Cutting a C₂₄H₁₆ hydrocarbon with five hexagons into fragments: lower bounds in the extended Hubbard model

The molecule is C₂₄H₁₆, with the SMILES C=C1C=C(C2=CC=CC=C2)C2=C3C1=CC1=CC=CC=C1C3=CC=C2. Its 24 carbons, numbered in that order, have one π orbital each, and the 28 bonds are 1–2–…–10, 11–12–…–24, 2–13, 4–11, 5–10, 11–24, 12–21 and 15–20. The Hamiltonian is H = −t Σ hᵢⱼ + U Σ nᵢ↑nᵢ↓ + V Σ (nᵢ − 1)(nⱼ − 1), where hᵢⱼ = Σσ (c†ᵢσ cⱼσ + h.c.) hops along a bond. Here t = 1, U = 3 and V = 1 on the bonds, so energies are in units of t.

We bound E₀, the lowest energy of this finite lattice model with 24 π electrons, using interacting pieces of at most six atoms.

Bounds are rounded outwards (lower ones down, upper ones up, after a tiny safety margin that can shift even round values). Gaps and percentages come from the printed numbers.

From above, the best determinant found, which breaks spin symmetry with |n↑ − n↓| up to 0.68, gives −20.506 and a matrix-product state of bond dimension 300 gives E₀ ≤ −22.410, with a hopping energy of −31.3. For a lower bound, put xᵢ = nᵢ − 1 and qᵢ = xᵢ²/2. Since Σxᵢ = 0, the on-site terms equal 3Σqᵢ. If H is cut into pieces, E₀ is at least the sum of their lowest eigenvalues, each taken over all electron numbers N and spins S (Anderson's bound).

Start with the bonds. Each term is shared equally among those of the 28 pieces that contain it. Like pieces share a row.

piece | how many | N, S | energy ≥
−h₁₂ + 3q₁ + q₂ + x₁x₂ | 1 | 2, 0 | −1.5616
−h₂₃ + q₂ + (3/2)q₃ + x₂x₃ | 10 | 2, 0 | −1.8790
−h₂,₁₃ + q₂ + q₁₃ + x₂x₁₃ | 8 | 2, 0 | −2.0001
−h₆₇ + (3/2)(q₆ + q₇) + x₆x₇ | 9 | 2, 0 | −1.7656

So E₀ ≥ −1.5616 − 10×1.8790 − 8×2.0001 − 9×1.7656 = −52.2428. The pieces' ground states disagree: ⟨q₂⟩ is 0.189 in {1, 2} but 0.250 in {2, 13} (the symmetry-averaged trial state has 0.188). Moving a little of a term to the piece where it contributes the higher energy raises the sum.

The next table tunes the shares, then adds a free-electron piece that spans the whole graph (its minimum is −Σ|one-electron levels|), and then lets overlapping pieces trade terms Sᵢ·Sⱼ, xᵢxⱼ and longer hops that cancel in the sum. A piece that lies inside a larger one is dropped. A linking piece is a bond that those rings miss, with its neighbours if that makes at most six.

pieces | how many | atoms in each | equal | tuned | free piece | trades | gap/hopping energy | seconds
bonds | 28 | 2 | −52.25 | −52.15 | −32.18 | −32.18 | 31% | 4.6
stars (an atom and its neighbours) | 23 | 3–4 | −29.50 | −26.14 | −25.96 | −25.87 | 11% | 9.0
connected triples | 41 | 3 | −33.26 | −30.53 | −27.55 | −27.32 | 16% | 19
hexagons with linking pieces | 7 | 4–6 | −27.57 | −26.70 | −25.38 | −25.16 | 8.8% | 31
connected sets of four | 70 | 4 | −33.84 | −25.81 | −25.68 | −24.79 | 7.6% | 140
bonds with all their neighbours | 27 | 4–6 | −29.63 | −25.40 | −25.30 | −23.91 | 4.8% | 130

For the bonds with all their neighbours, the three steps remove 59%, 1% and 19% of the equal shares' gap. The connected sets of four end above the hexagons with linking pieces, although the latter have up to six atoms.

Here is a whole certificate on the hexagons with linking pieces, with the shares from the column “free piece” rounded. A piece's slack is its mean in the trial state less its bound.

piece | copies | N, S | energy ≥ | slack
−0.9h₁₂ − 0.6(h₂₃ + h₂,₁₃) + 3q₁ + 3.1q₂ + 0.1q₃ + 0.3q₁₃ + x₁x₂ + 0.6x₂x₃ + 1.1x₂x₁₃ | 1 | 3, 1/2 or 5, 1/2 | −1.781 | 0.225
−0.2h₂₃ − 0.3h₃₄ − 0.1(h₄,₁₁ + h₁₁,₁₂) − 0.1q₂ + 2q₃ + 0.2q₄ + 0.8(q₁₁ + q₁₂) + 0.3q₁₃ + 0.4(x₂x₃ + x₃x₄) − 0.1x₂x₁₃ + 0.2x₄x₁₁ + 0.3(x₁₁x₁₂ + x₁₂x₁₃) | 1 | 5, 1/2 or 7, 1/2 | −0.610 | 0.359
−0.5h₃₄ − 0.8h₄₅ − 0.3h₄,₁₁ − 0.4(h₅₆ + h₅,₁₀) + 0.9q₃ + 2.8(q₄ + q₅) + 0.1(q₆ + q₁₀) + 0.3q₁₁ + 0.6x₃x₄ + x₄x₅ + 0.8x₄x₁₁ + 0.5(x₅x₆ + x₅x₁₀) | 1 | 5, 1/2 or 7, 1/2 | −1.894 | 0.331
−0.4(h₅₆ + h₅,₁₀) − (h₆₇ + h₇₈ + h₈₉ + h₉,₁₀) + 0.2q₅ + 2.9(q₆ + q₁₀) + 3(q₇ + q₈ + q₉) + 0.5(x₅x₆ + x₅x₁₀) + x₆x₇ + x₇x₈ + x₈x₉ + x₉x₁₀ | 1 | 6, 0 | −4.241 | 0.125
−0.1(h₁₁,₁₂ + h₁₂,₂₁) − 0.6h₁₁,₂₄ − 0.5h₂₁,₂₂ − (h₂₂,₂₃ + h₂₃,₂₄) + 1.9(q₁₁ + q₂₁) + 0.9q₁₂ + 3(q₂₂ + q₂₃ + q₂₄) + 0.7(x₁₁x₁₂ + x₁₂x₂₁) + x₁₁x₂₄ + x₂₁x₂₂ + x₂₂x₂₃ + x₂₃x₂₄ | 1 | 6, 0 | −2.676 | 0.367
−0.3h₁₂,₁₃ − 0.2(h₁₂,₂₁ + h₁₅,₂₀) − 0.5h₁₃,₁₄ − 0.4h₁₄,₁₅ + 1.3q₁₂ + 2.4q₁₃ + 3q₁₄ + 1.2q₁₅ + 1.1(q₂₀ + q₂₁) + 0.7x₁₂x₁₃ + 0.3x₁₂x₂₁ + x₁₃x₁₄ + x₁₄x₁₅ + x₂₀x₂₁ + 0.1x₁₅x₂₀ | 1 | 6, 0 | −1.033 | 0.640
−0.5h₁₅,₁₆ − 0.1h₁₅,₂₀ − (h₁₆,₁₇ + h₁₇,₁₈) − 0.8h₁₈,₁₉ − 0.4h₁₉,₂₀ + 1.8q₁₅ + 3(q₁₆ + q₁₇ + q₁₈ + q₁₉) + 1.9q₂₀ + x₁₅x₁₆ + x₁₆x₁₇ + x₁₇x₁₈ + x₁₈x₁₉ + x₁₉x₂₀ + 0.9x₁₅x₂₀ | 1 | 6, 0 | −3.040 | 0.323
−0.1h₁₂ − 0.2(h₂₃ + h₃₄ + h₄₅ + h₅₆ + h₅,₁₀ + h₁₈,₁₉) − 0.4(h₂,₁₃ + h₁₁,₂₄) − 0.6(h₄,₁₁ + h₁₄,₁₅ + h₁₉,₂₀) − 0.8h₁₁,₁₂ − 0.7(h₁₂,₁₃ + h₁₂,₂₁ + h₁₅,₂₀) − 0.5(h₁₃,₁₄ + h₁₅,₁₆ + h₂₁,₂₂) − h₂₀,₂₁ | 1 | free | −10.330 | 0.824

So E₀ ≥ −1.781 − 0.610 − 1.894 − 4.241 − 2.676 − 1.033 − 3.040 − 10.330 = −25.605. The slacks add up to 3.194, which is this certificate's gap up to rounding, and 26% of that lies in the free piece. The best entry in the table of all the cuts gives −23.91 ≤ E₀ ≤ −22.410.